Lower bounds from smaller clusters, for charges (−3, −2, +1, +4) of masses (10, 2, 1.5, 1) in a plane

Four point charges move in a continuous plane, with H = Σ pᵢ²/2mᵢ + Σᵢ<ⱼ qᵢqⱼ/rᵢⱼ and ħ = 1. Particles 1 to 4 have charges −3, −2, +1, +4 and masses 10, 2, 1.5, 1. E is the bottom of the spectrum, at zero total momentum. Labels such as 13 name groups of particles. Bound E by splitting H.

Bounds are rounded outwards (lower ones down, upper ones up). Gaps, and percentages of them, come from the printed numbers.

If H is split into pieces, E is at least the sum of their ground energies. An attraction −g/r with kinetic energy νk²/2, where the momentum k is conjugate to the separation, has the ground energy −2g²/ν. An isolated pair has ν = 1/mᵢ + 1/mⱼ:
attracting pairs | g | ν | energy alone
13 | 3 | 23/30 | −23.48
14 | 12 | 1.1 | −261.8
23 | 2 | 7/6 | −48/7
24 | 8 | 1.5 | −256/3

Drop the repulsions (12, 34) and divide each particle's kinetic energy equally among its attractions. Rounded down, the pairs get ν₁₃ = 0.3833; ν₁₄ = 0.55; ν₂₃ = 7/12; ν₂₄ = 0.75, so E ≥ −2[9/0.3833 + 144/0.55 + 4/(7/12) + 64/0.75] ≥ −754.98. Better, particle 1 gives all to 14; 2 gives all to 24; 3 gives 0.6 to 13 and 0.4 to 23; 4 gives 0.86 to 14 and 0.14 to 24. Then ν₁₃ = 0.4; ν₁₄ = 0.96; ν₂₃ = 4/15; ν₂₄ = 0.64, and E ≥ −2[9/0.4 + 144/0.96 + 4/(4/15) + 64/0.64] = −575.00.

At zero total momentum p₁ can be eliminated, and any combination Σcₙpₙ with cⱼ − cᵢ = 1 (and c₁ = 0) is conjugate to the separation of i and j. A semidefinite program picks
k₁₃ = 0.094p₂ + p₃ + 0.03p₄, ν₁₃ = 0.523
k₁₄ = 0.308p₂ + 0.132p₃ + p₄, ν₁₄ = 1.002
k₂₃ = −0.265p₂ + 0.735p₃ − 0.033p₄, ν₂₃ = 0.387
k₂₄ = −0.689p₂ − 0.125p₃ + 0.311p₄, ν₂₄ = 0.996
To three decimals, Σνk² is 0.6p₂² + 0.765p₃² + 1.099p₄² + 0.201p₂·p₃ + 0.2p₂·p₄ + 0.2p₃·p₄, and twice the kinetic energy is 0.6p₂² + 0.767p₃² + 1.1p₄² + 0.2p₂·p₃ + 0.2p₂·p₄ + 0.2p₃·p₄. Unrounded, the latter minus the former is positive semidefinite. So E ≥ −2[9/0.523 + 144/1.002 + 4/0.387 + 64/0.996] ≥ −471.03.

A triple can also keep part of a repulsion. Each takes a positive part of the kinetic form, which fixes its three ν (rounded here, with their shares of the isolated values; the rest of each is spent in triples that lack that pair). Its energy is at least inf (hφ)/φ for its Hamiltonian h and any φ > 0 (Barta). Here log φ is a polynomial of 255 terms in compactified distances, and Bernstein expansions verify the infimum. With optimized shares:
134: potential −3/r₁₃ − 2.04/r₁₄ + 3/r₃₄, with ν₁₃ = 0.4220 (55%), ν₁₄ = 0.1816 (17%), ν₃₄ = 0.3694 (22%). Its pair 14 alone would have −45.83, and the triple is above −47.004.
234: potential −2/r₂₃ − 0.64/r₂₄ + 1/r₃₄, with ν₂₃ = 0.7596 (65%), ν₂₄ = 0.1552 (10%), ν₃₄ = 0.2719 (16%). Its pair 23 alone would have −10.53, and the triple is above −10.738.
124: potential −9.96/r₁₄ − 7.36/r₂₄ + 6/r₁₂, with ν₁₄ = 0.9181 (83%), ν₂₄ = 1.2872 (86%), ν₁₂ = 0.4079 (68%). Its pair 14 alone would have −216.1, and the triple is above −231.227.
No attraction goes to 123. So E ≥ −47.004 − 10.738 − 231.227 ≥ −288.97.

From above, 200 correlated Gaussians give E ≤ −282.05, in ball arithmetic. Relative to that energy:
pieces | E ≥ | gap | seconds
pairs, equal shares | −754.98 | 168% | –
pairs, tuned shares | −575.00 | 104% | –
pairs, mixed momenta | −471.03 | 67% | 0.04
triples | −288.97 | 2.5% | 140
Thus −288.97 ≤ E ≤ −282.05, from the row for triples. Triples close 96% of the gap that pairs leave.

The rest is uncertified. The triples' own trial energies add up to −286.54, so up to about 35% of their gap comes from bounding them, and the rest from the splitting. With the repulsions dropped, the best triples would give about −452. In the Gaussian state the repulsion is 68.4 (12) and 20.1 (34), or 47% of the pairs' gap of 188.98. Each triple's mean in that state exceeds its bound. The last column is the loss, relative to |E|, of the best splitting without that triple and its copies.
triple | mean | excess, over all copies | loss without it
134 | −44.278 | 2.726 | 7.1%
234 | −8.699 | 2.039 | 1.8%
124 | −229.073 | 2.154 | 45%

The relaxations' optimal ⟨1/r⟩, beside the Gaussian state's:
pairs | coupling | pairs' optimum | triples' optimum | Gaussians
12 | +6 | dropped | 11 | 11.4
13 | −3 | 22.9 | 7.7 | 5.40
14 | −12 | 47.9 | 42 | 42.8
23 | −2 | 20.7 | 8.7 | 5.81
24 | −8 | 32.1 | 14 | 13.8
34 | +4 | dropped | 5.5 | 5.03